A Landau-level droplet of six bosons at L = 13 with Coulomb repulsion: bounds from smaller clusters

Six bosons in the plane are restricted to one Landau level, with orbitals of angular momentum 0, 1, 2, … and total angular momentum L = 13, which leaves 71 states. A pair of relative angular momentum m (even) has the energy V_m = (2m − 1)!!/(2m)!!, which is 1/r in the lowest level, scaled. Bound the least interaction energy E.

Bounds are rounded outwards (lower ones down, upper ones up), the certificate's constant down, and the first term of each S(x) up. Gaps come from the printed numbers.

The energy is Σ V_m n_m, where n_m ≥ 0 is the mean number of pairs with that m, so conditions on the n_m bound it from below. The m of the 15 pairs sum to 6/2 times the part of L that isn't in the centre of mass, so Σ m n_m ≤ 6·13/2 = 39, a mean m ≤ 13/5. The optimum, on the convex hull of V_m, is n₂ = 10.5 and n₄ = 4.5, with V₂ = 3/8 and V₄ = 35/128, so E ≥ 10.5·(3/8) + 4.5·(35/128) → 5.16.

The guiding-centre structure factor at wave number √x is a mean square. Averaged over directions, that says S(x) = 3 exp(x/2) + Σ n_m L_m(x) ≥ 0, with Laguerre's L_m. With the first term rounded up, that optimum has S(1.2) ≈ 5.47 + 10.5·(−0.680) + 4.5·(−0.546) ≈ −4.1. Imposing it at 19 points up to x = 5 gives 6.14, at n₀ ≈ 1.56, n₂ ≈ 10.41 and n₆ ≈ 3.03 (rounded afterwards). The rounded certificate is V_m ≥ 0.7286 − 0.085 m + 0.27 L_m(1.2) for m = 0, 2, …, 12, so E ≥ 15·0.7286 − 0.085·39 − 0.27·5.47 ≥ 6.13. The unrounded certificate, which isn't printed, proves the stronger 6.14.

Clusters give another bound. Let e_k(M) be the least energy of k particles with angular momentum M. Any k of the six have the same energy per pair as the whole, and a mean internal M ≤ 13(k − 1)/5, so the lower convex hull of e_k over all M ≤ 13 bounds that energy. Only M near the mean are listed, but the hull also takes in the others, bounded by diagonalization or by the hull for k − 1.
k = 3, mean M ≤ 26/5: for M = 1 to 10, e₃ ≥ 3, 2.0625, 1.5937, 1.5937, 1.5395, 0.9897, 0.9897, 0.9259, 0.8102, 0.8102. The one internal state at M = 3 has (3 V₀ + 9 V₂)/4. The hull rests on M = 3 and 6, so E ≥ (15/3)·[(4/15)·1.5937 + (11/15)·0.9897] ≥ 5.75.
k = 4, mean M ≤ 39/5: for M = 3 to 12, e₄ ≥ 4.1249, 3.4999, 3.4999, 2.9901, 2.8753, 2.4446, 2.4446, 2.3707, 2.3125, 1.8092. The hull rests on M = 4 and 8, so E ≥ (15/6)·[(1/20)·3.4999 + (19/20)·2.4446] ≥ 6.24.
k = 5, mean M ≤ 52/5: for M = 6 to 13, e₅ ≥ 6.0172, 5.738, 5.028, 4.8664, 4.5121, 4.5121, 4.048, 4.0299. The hull rests on M = 10 and 12, so E ≥ (15/10)·[(4/5)·4.5121 + (1/5)·4.048] ≥ 6.62.

From above, the best single configuration, in the orbitals 1⁵ 8¹ (exponents are occupations), has n₀, n₂, …, n₁₂ ≈ 5.18, 6.95, 0.27, 1.64, 0.96, 0, 0 and, from all its unrounded n_m, E ≤ 8.42. Diagonalization gives 3.16, 7.41, 2.89, 1.38, 0.17, 0.0008, 0.0001 and E ≤ 7.07, with one unit of L in the centre of mass.
bound | largest matrix | E ≥ | gap/7.07 | time
pairs | 1 | 5.16 | 27% | –
pairs and S(x) | 1 | 6.14 | 13% | 1 ms
k = 3 | 14 | 5.75 | 19% | 7 ms
k = 4 | 34 | 6.24 | 12% | 7 ms
k = 5 | 57 | 6.62 | 6.4% | 7 ms

For L = 10 to 15, the best of these methods, rerun at each L, put E in [7.54, 7.72], [7.23, 7.60], [6.92, 7.07], [6.62, 7.07], [6.35, 6.64], [6.07, 6.26]. So it falls strictly on reaching L = 12 and 15, where the lowest state can't be a centre-of-mass excitation.